Lower bounds from smaller clusters, for charges (−1, −2, −3, +6) of masses (10, 10, 10, 1)

Four point charges move in continuous three-dimensional space, with H = Σ pᵢ²/2mᵢ + Σᵢ<ⱼ qᵢqⱼ/rᵢⱼ and ħ = 1. Particles 1 to 4 have charges −1, −2, −3, +6 and masses 10, 10, 10, 1. E is the bottom of the spectrum, at zero total momentum. Labels such as 14 name groups of particles. Bound E by splitting H.

Bounds are rounded outwards (lower ones down, upper ones up). Gaps, and percentages of them, come from the printed numbers.

If H is split into pieces, E is at least the sum of their ground energies. An attraction −g/r with kinetic energy νk²/2, where the momentum k is conjugate to the separation, has the ground energy −g²/(2ν). An isolated pair has ν = 1/mᵢ + 1/mⱼ:
attracting pairs | g | ν | energy alone
14 | 6 | 1.1 | −16.36
24 | 12 | 1.1 | −65.45
34 | 18 | 1.1 | −147.3

Drop the repulsions (12, 13, 23) and divide each particle's kinetic energy equally among its attractions. Rounded down, the pairs get ν₁₄ = ν₂₄ = ν₃₄ = 13/30, so E ≥ −½[36/(13/30) + 144/(13/30) + 324/(13/30)] ≥ −581.54. Better, particle 4 gives 0.12 to 14, 0.33 to 24 and 0.55 to 34. Then ν₁₄ = 0.22; ν₂₄ = 0.43; ν₃₄ = 0.65, and E ≥ −½[36/0.22 + 144/0.43 + 324/0.65] ≥ −498.50.

At zero total momentum p₁ can be eliminated, and any combination Σcₙpₙ with cⱼ − cᵢ = 1 (and c₁ = 0) is conjugate to the separation of i and j. A semidefinite program picks
k₁₄ = 0.565p₂ + 0.599p₃ + p₄, ν₁₄ = 0.38
k₂₄ = −0.351p₂ + 0.087p₃ + 0.649p₄, ν₂₄ = 0.623
k₃₄ = 0.044p₂ − 0.263p₃ + 0.737p₄, ν₃₄ = 0.841
To three decimals, Σνk² is 0.2p₂² + 0.199p₃² + 1.099p₄² + 0.2p₂·p₃ + 0.2p₂·p₄ + 0.2p₃·p₄, and twice the kinetic energy is 0.2p₂² + 0.2p₃² + 1.1p₄² + 0.2p₂·p₃ + 0.2p₂·p₄ + 0.2p₃·p₄. Unrounded, the latter minus the former is positive semidefinite. So E ≥ −½[36/0.38 + 144/0.623 + 324/0.841] ≥ −355.57.

A triple can also keep part of a repulsion. Each takes a positive part of the kinetic form, which fixes its three ν (rounded here, with their shares of the isolated values; the rest of each is spent in triples that lack that pair). Its energy is at least inf (hφ)/φ for its Hamiltonian h and any φ > 0 (Barta). Here log φ is a polynomial of 255 terms in compactified distances, and Bernstein expansions verify the infimum. With optimized shares:
124: potential −2.4/r₁₄ − 1.8/r₂₄ + 2/r₁₂, with ν₁₄ = 0.2174 (20%), ν₂₄ = 0.1325 (12%), ν₁₂ = 0.0378 (19%). Its pair 14 alone would have −13.25, and the triple is above −14.678.
134: potential −3.6/r₁₄ − 3.96/r₃₄ + 3/r₁₃, with ν₁₄ = 0.3282 (30%), ν₃₄ = 0.2287 (21%), ν₁₃ = 0.0477 (24%). Its pair 34 alone would have −34.28, and the triple is above −37.430.
234: potential −10.2/r₂₄ − 14.04/r₃₄ + 6/r₂₃, with ν₂₄ = 0.8750 (80%), ν₃₄ = 0.8502 (77%), ν₂₃ = 0.1198 (60%). Its pair 34 alone would have −115.9, and the triple is above −149.620.
So E ≥ −14.678 − 37.430 − 149.620 ≥ −201.73.

From above, 200 correlated Gaussians give E ≤ −195.12, in ball arithmetic. Relative to that energy:
pieces | E ≥ | gap | seconds
pairs, equal shares | −581.54 | 198% | –
pairs, tuned shares | −498.50 | 155% | –
pairs, mixed momenta | −355.57 | 82% | 0.03
triples | −201.73 | 3.4% | 53
Thus −201.73 ≤ E ≤ −195.12, from the row for triples. Triples close 96% of the gap that pairs leave.

The rest is uncertified. The triples' own trial energies add up to −200.43, so up to about 20% of their gap comes from bounding them, and the rest from the splitting. With the repulsions dropped, the best triples would give about −341. In the Gaussian state the repulsion is 9.54 (12), 15.4 (13) and 63.0 (23), or 55% of the pairs' gap of 160.45. Each triple's mean in that state exceeds its bound. The last column is the loss, relative to |E|, of the best splitting without that triple and its copies.
triple | mean | excess, over all copies | loss without it
124 | −12.361 | 2.317 | 6.7%
134 | −35.060 | 2.370 | 14%
234 | −147.709 | 1.911 | 48%

The relaxations' optimal ⟨1/r⟩, beside the Gaussian state's:
pairs | coupling | pairs' optimum | triples' optimum | Gaussians
12 | +2 | dropped | 5.1 | 4.77
13 | +3 | dropped | 6.3 | 5.13
14 | −6 | 15.8 | 7.5 | 5.21
23 | +6 | dropped | 10 | 10.5
24 | −12 | 19.3 | 12 | 11.9
34 | −18 | 21.4 | 17 | 16.9